Counting the levels of MgH¹²⁺ under −50/9 at R = 0.6

An electron in ℝ³ has H = −½Δ − 12/r_A − 1/r_B in atomic units, with A and B fixed 0.6 apart. How many states, not counting spin, lie below E = −50/9?

Intervals for energies are rounded outwards (lower ends down, upper ends up). The percentage comes from the printed numbers.

The united atom, of charge 13, has n < 39/10 there, or 1 + 4 + 9 = 14 states. The classical phase space holds 19.4. None of this is a proof.

With ξ = (r_A+r_B)/0.6, η = (r_B−r_A)/0.6 and axial angular momentum ±m, 2r_Ar_B(H + 50/9) splits into
X = −∂(ξ²−1)∂ + m²/(ξ²−1) + (ξ²−1) − 7.8ξ and Y = −∂(1−η²)∂ + m²/(1−η²) + (1−η²) − 6.6η.
Its positive prefactor keeps the number of negative directions, so each pair of eigenvalues with αᵢ + βⱼ < 0 is one level under −50/9, whose united-atom name has l = j+m and n = i+l+1. On Laguerre and Legendre series X and Y are diagonal plus squares. Dropping all squares gives αᵢ ≥ 2(2i+m+1) − m²/4 − 19.11 and βⱼ ≥ l(l+1) − 6.6. Keeping the squares among the first N and L coefficients raises these floors, and setting the other coefficients to zero gives ceilings. That brackets the number of levels at each m:
N | L | m=0 | m=1 | m=2 | m≥3 | states | time
0 | 0 | 0–21 | 0–13 | 0–8 | 0–2 | 0–67 | 1 ms
2 | 3 | 5–17 | 3–8 | 1–3 | 0 | 13–39 | 9 ms
3 | 5 | 6–12 | 3–4 | 1 | 0 | 14–22 | 10 ms
4 | 7 | 6–8 | 3 | 1 | 0 | 14–16 | 10 ms
5 | 9 | 6–7 | 3 | 1 | 0 | 14–15 | 10 ms
6 | 12 | 6 | 3 | 1 | 0 | 14 | 20 ms

Here are the eigenvalues, each certified to a unit in its last place, and the last β with which each α has a negative sum. All of them grow with m, so the first empty m ends the list.
m = 0: α = −12.54, −7.46, −2.41, 4.80, …; β = −3.09, 3.22, 7.54, 12.98, …. −12.54 pairs up to 7.54 (1sσ to 3dσ); −7.46 pairs up to 3.22 (2sσ, 3pσ); −2.41 pairs up to −3.09 (3sσ).
m = 1: α = −12.3, −6.2, 0.4, …; β = 0.9, 6.8, 12.9, …. −12.3 pairs up to 6.8 (2pπ, 3dπ); −6.2 pairs up to 0.9 (3pπ).
m = 2: α = −11.9, −4.7, …; β = 5.8, 12.6, …. −11.9 pairs up to 5.8 (3dδ).
m = 3: α = −11.2, …; β = 12.3, …. No sum is negative.
That makes exactly 6 + 2×(3 + 1) = 14 states.

The last level in is 3sσ, in [−8.731, −8.730], and the first out is 4dσ, in [−5.504, −5.503]. Phase space was 39% too high.

At R = 1.2, X's last terms become 4(ξ²−1) − 15.6ξ, and Y's 4(1−η²) − 13.2η.
m = 0: α = −16.2, −10.2, −1.1, 10.7, …; β = −7.4, 3.2, 10.8, 15.9, 23.1, …. −16.2 pairs up to 15.9 (1sσ to 4fσ); −10.2 pairs up to 3.2 (2sσ, 3pσ); −1.1 pairs up to −7.4 (3sσ).
m = 1: α = −14.9, −6.6, 4.0, …; β = −1.3, 8.2, 15.4, …. −14.9 pairs up to 8.2 (2pπ, 3dπ); −6.6 pairs up to −1.3 (3pπ).
m = 2: α = −13.2, −3.1, …; β = 5.4, 14.4, …. −13.2 pairs up to 5.4 (3dδ).
m = 3: α = −11.1, …; β = 13.0, …. No sum is negative.
That makes exactly 7 + 2×(3 + 1) = 15 states. From R = 0.6, the list gains 4fσ.

At R = 2.4, X's last terms become 16(ξ²−1) − 31.2ξ, and Y's 16(1−η²) − 26.4η.
m = 0: α = −26.78, −14.09, 2.81, 22.85, …; β = −16.38, 2.33, 17.47, 26.87, …. −26.78 pairs up to 17.47 (1sσ to 3dσ); −14.09 pairs up to 2.33 (2sσ, 3pσ); 2.81 pairs up to −16.38 (3sσ).
m = 1: α = −21.8, −6.6, 12.0, …; β = −6.2, 11.0, 24.0, …. −21.8 pairs up to 11.0 (2pπ, 3dπ); −6.6 pairs up to −6.2 (3pπ).
m = 2: α = −16.4, 0.8, …; β = 4.4, 19.9, …. −16.4 pairs up to 4.4 (3dδ).
m = 3: α = −10.7, …; β = 15.3, …. No sum is negative.
That makes exactly 6 + 2×(3 + 1) = 14 states.